A particle on a graph of seven sites and ten bonds with one lead

A particle hops with amplitude −1 along the bonds 1–2, 1–3, 2–3, 3–4, 3–5, 4–5, 4–6, 5–6, 5–7, 6–7, and along semi-infinite chains: one at site 5. The graph's sites have energies ε, and the chains' sites 0. Is the bottom of the spectrum, E₀, a bound state below the band edge −2?
  (a) ε = (2, 1, 1, 2, 2, 2, 1)
  (b) ε = (1, 0, 1, 0, 2, 2, 2)
  (c) ε = (1, 2, 0, 2, 1, 0, 1)
  (d) ε = (−1, 1, 0, 0, 0, 1, 0)

Bounds are rounded outwards (lower ones down, upper ones up). Percentages come from the rounded numbers as printed.

(a) No hopping is positive, so for any positive ψ, H minus the ratios Hψ/ψ is a sum of squares. The least ratio is therefore a lower bound, even if ψ is not normalizable. Let ψ change by a factor x with each step out along a chain, where the ratio is then −x − 1/x. With x = 1 and ψ = (2, 2, 3, 2, 3, 2, 2), Hψ on the graph is
  4 − 2 − 3 = −1, 2 − 2 − 3 = −3, 3 − 2 − 2 − 2 − 3 = −6, 4 − 3 − 3 − 2 = −4, 6 − 3 − 2 − 2 − 2 − 3 = −6, 4 − 2 − 3 − 2 = −3, 2 − 3 − 2 = −3
The least ratio is −2 there and −2 outside, so E₀ ≥ −2. So nothing binds below the band. Long waves on a chain approach −2, so E₀ = −2.

(b) With x = 7/11 and ψ = (13, 17, 24, 26, 20, 13, 8), Hψ is
  13 − 17 − 24 = −28, −13 − 24 = −37, 24 − 13 − 17 − 26 − 20 = −52, −24 − 20 − 13 = −57, 40 − 24 − 26 − 13 − 8 − 140/11 = −481/11, 26 − 26 − 20 − 8 = −28, 16 − 20 − 13 = −17
The least ratio is −57/26 there and −170/77 outside, so E₀ ≥ −170/77 ≥ −2.2078.

For an upper bound, take x = 2/3 and ψ = (3, 4, 6, 6, 5, 3, 2). A chain at site i has the amplitudes ψᵢx, ψᵢx², …, which add ψᵢ²x²/(1 − x²) to the squared norm and −2ψᵢ²x/(1 − x²) to the energy. Over the chains Σψᵢ² = 25, so ⟨H⟩ = [−2(12 + 18 + 24 + 36 + 30 + 30 + 18 + 15 + 10 + 6) + 9 + 36 + 50 + 18 + 8 − 25·(12/5)]/[135 + 25·(4/5)] = −337/155 ≤ −2.1741. As that is below −2, the particle binds.

Hence −2.2078 ≤ E₀ ≤ −2.1741, a gap of 19% of the trial state's binding energy (2.1741 − 2 = 0.1741). Numerically (uncertified) E₀ ≈ −2.1793, so the lower bound has 85% of the slack.

(c) With x = 1/2 and ψ = (6, 5, 15, 10, 16, 14, 9), Hψ is
  6 − 5 − 15 = −14, 10 − 6 − 15 = −11, −6 − 5 − 10 − 16 = −37, 20 − 15 − 16 − 14 = −25, 16 − 15 − 10 − 14 − 9 − 8 = −40, −10 − 16 − 9 = −35, 9 − 16 − 14 = −21
The least ratio is −5/2 there and −5/2 outside, so E₀ ≥ −5/2 = −2.5.

For an upper bound, take x = 1/2 and ψ = (3, 2, 7, 5, 8, 7, 4). Over the chains Σψᵢ² = 64, so ⟨H⟩ = [−2(6 + 21 + 14 + 35 + 56 + 40 + 35 + 56 + 32 + 28) + 9 + 8 + 50 + 64 + 16 − 64·(4/3)]/[216 + 64·(1/3)] = −1753/712 ≤ −2.4620. As that is below −2, the particle binds.

Hence −2.5 ≤ E₀ ≤ −2.4620, a gap of 8.2% of the trial state's binding energy (2.462 − 2 = 0.462). Numerically E₀ ≈ −2.4672, so the lower bound has 86% of the slack.

(d) With x = 4/11 and ψ = (18, 11, 27, 24, 30, 17, 15), Hψ is
  −18 − 11 − 27 = −56, 11 − 18 − 27 = −34, −18 − 11 − 24 − 30 = −83, −27 − 30 − 17 = −74, −27 − 24 − 17 − 15 − 120/11 = −1033/11, 17 − 24 − 30 − 15 = −52, −30 − 17 = −47
The least ratio is −47/15 there and −137/44 outside, so E₀ ≥ −47/15 ≥ −3.1334.

For an upper bound, take x = 1/3 and ψ = (5, 3, 7, 6, 8, 4, 4). Over the chains Σψᵢ² = 64, so ⟨H⟩ = [−2(15 + 35 + 21 + 42 + 56 + 48 + 24 + 32 + 32 + 16) − 25 + 9 + 16 − 64·(3/4)]/[215 + 64·(1/8)] = −690/223 ≤ −3.0941. As that is below −2, the particle binds.

Hence −3.1334 ≤ E₀ ≤ −3.0941, a gap of 3.6% of the trial state's binding energy (3.0941 − 2 = 1.0941). Numerically E₀ ≈ −3.0998, so the lower bound has 85% of the slack.